Free energy of the spin-½ anisotropic XY antiferromagnet in a field on the edge-decorated diamond lattice at T = 4

The infinite edge-decorated diamond lattice has sites A to F in each cell (x,y,z). The bonds are A–B, A–F(0,0,−1), B–C, B–D, B–E(−1,0,0), C–F(0,−1,0), D–F, E–F and their translates, where a bare letter means cell 0. Each site has Pauli matrices X, Y, Z, and H is the sum of 2 XᵢXⱼ + YᵢYⱼ over bonds and −2 Zᵢ over sites. Bound f = −T ln tr e^(−H/T) per site.

Bounds are rounded outwards (lower ones down, upper ones up). Gaps and their scale Δ come from the printed numbers, and Δ is rounded up.

Cover the lattice with copies of a tile of N sites. The product of their Gibbs states gives Nf ≤ −T ln tr e^(−H_tile/T) + ⟨cut bonds⟩ (Gibbs–Bogoliubov). For a lower bound, put bonds related by H's symmetries in one class, and divide each coupling in the tile by the share of its class that the tiles keep. H is then the mean of that tiling's symmetric images, and as f is concave in H, Nf is at least the scaled tile's free energy.

The tile 1 = A, 2 = B, 3 = C, 4 = D, 5 = E, 6 = F has the trace e^(3.58) + e^(3.50) + e^(3.05) + e^(2.97) + e^(2.53) + … ≈ 241.7, and the cut bonds average zero, so f ≤ −3.6584. Scaling 1–2, 2–3, 2–4, 4–6, 5–6 by 8/5 makes the trace e^(4.92) + e^(4.77) + e^(3.82) + e^(3.64) + e^(3.48) + … ≈ 582.3, so f ≥ −4.2447.

Now order the sites by z, then y, then x, then letter. Give each a shield, a few earlier sites, and let h be its bonds to earlier sites plus its field. By strong subadditivity, f is at least the mean over sites of ⟨h⟩ − T[S(site and shield) − S(shield)]. Each term alone is at least −T ln λmax(R), where R is e^(−h/T) traced over the site.
A has the earlier neighbour F(0,0,−1), and R has eigenvalues 2.551, 2.639. Its shield then grows by E(−1,0,0), F(0,−1,0), F(1,−1,0).
B has the earlier neighbours A, E(−1,0,0), and R has eigenvalues 2.255, 2.534, 3.418, 3.697. Its shield then grows by F(0,−1,0), F(1,−1,0).
C has the earlier neighbours B, F(0,−1,0), and R has eigenvalues 2.255, 2.534, 3.418, 3.697.
D has the earlier neighbour B, and R has eigenvalues 2.551, 2.639. Its shield then grows by F(1,−1,0), F(0,1,−1), F(1,0,−1).
E has no earlier neighbour, and R = 2.255. Its shield then grows by D, F(1,−1,0), F(1,0,−1), F(0,1,−1).
F has the earlier neighbours E, D, and R has eigenvalues 2.255, 2.534, 3.418, 3.697. Its shield then grows by F(0,1,−1), F(−1,0,0).
So −(2/3) ln(2.639 × 3.697 × 3.697 × 2.639 × 2.255 × 3.697) gives f ≥ −4.46. The Markov entropy decomposition instead minimizes that mean over density matrices that agree wherever their images under H's symmetries overlap, with shields grown to k sites. Its gap to the best tiling's f ≤ −3.6584 is given relative to Δ = 1.16, the most that the best lower bound lets f lie below −T ln 2.
k | unknown averages | f ≥ | gap/Δ | time
1 | 21 | −4.0193 | 31% | 0.3 s
2 | 51 | −3.9895 | 29% | 0.4 s
3 | 199 | −3.9299 | 23% | 1 s
4 | 1007 | −3.9257 | 23% | 7 s

These are some uncertified averages in the density matrices that attain those bounds, with a dash where none of them holds the sites.
average | k = 1 | k = 2 | k = 4
⟨XX⟩ on A, B | −0.486 | −0.456 | −0.411
⟨YY⟩ on A, B | −0.191 | −0.187 | −0.188
⟨Z⟩ on A | 0.367 | 0.371 | 0.374
⟨Z⟩ on B | 0.283 | 0.287 | 0.302
⟨XX⟩ on A, E(−1,0,0) | 0.357 | 0.237 | 0.188
⟨XX⟩ on F(0,0,−1), E(−1,0,0) | – | −0.153 | −0.098
⟨XX⟩ on B, F(0,−1,0) | 0.783 | 0.772 | 0.193
⟨XX⟩ on D, F(1,−1,0) | – | −0.236 | −0.087
⟨XX⟩ on B, F(1,−1,0) | – | 0.461 | 0.156

With translations as the only lattice symmetry, k = 3 gives −3.9364. For comparison, the high-temperature series −T ln 2 − (16/3)T⁻¹ + (173/9)T⁻³ is no bound. It is set beside the bounds on f here.
T | k = 3 ≥ | tiles ≤ | series
16 | −11.420 | −11.342 | −11.419
8 | −6.184 | −6.035 | −6.174
4 | −3.930 | −3.658 | −3.806
2 | −3.256 | −2.767 | −1.650
1 | −3.191 | −2.498 | 13.196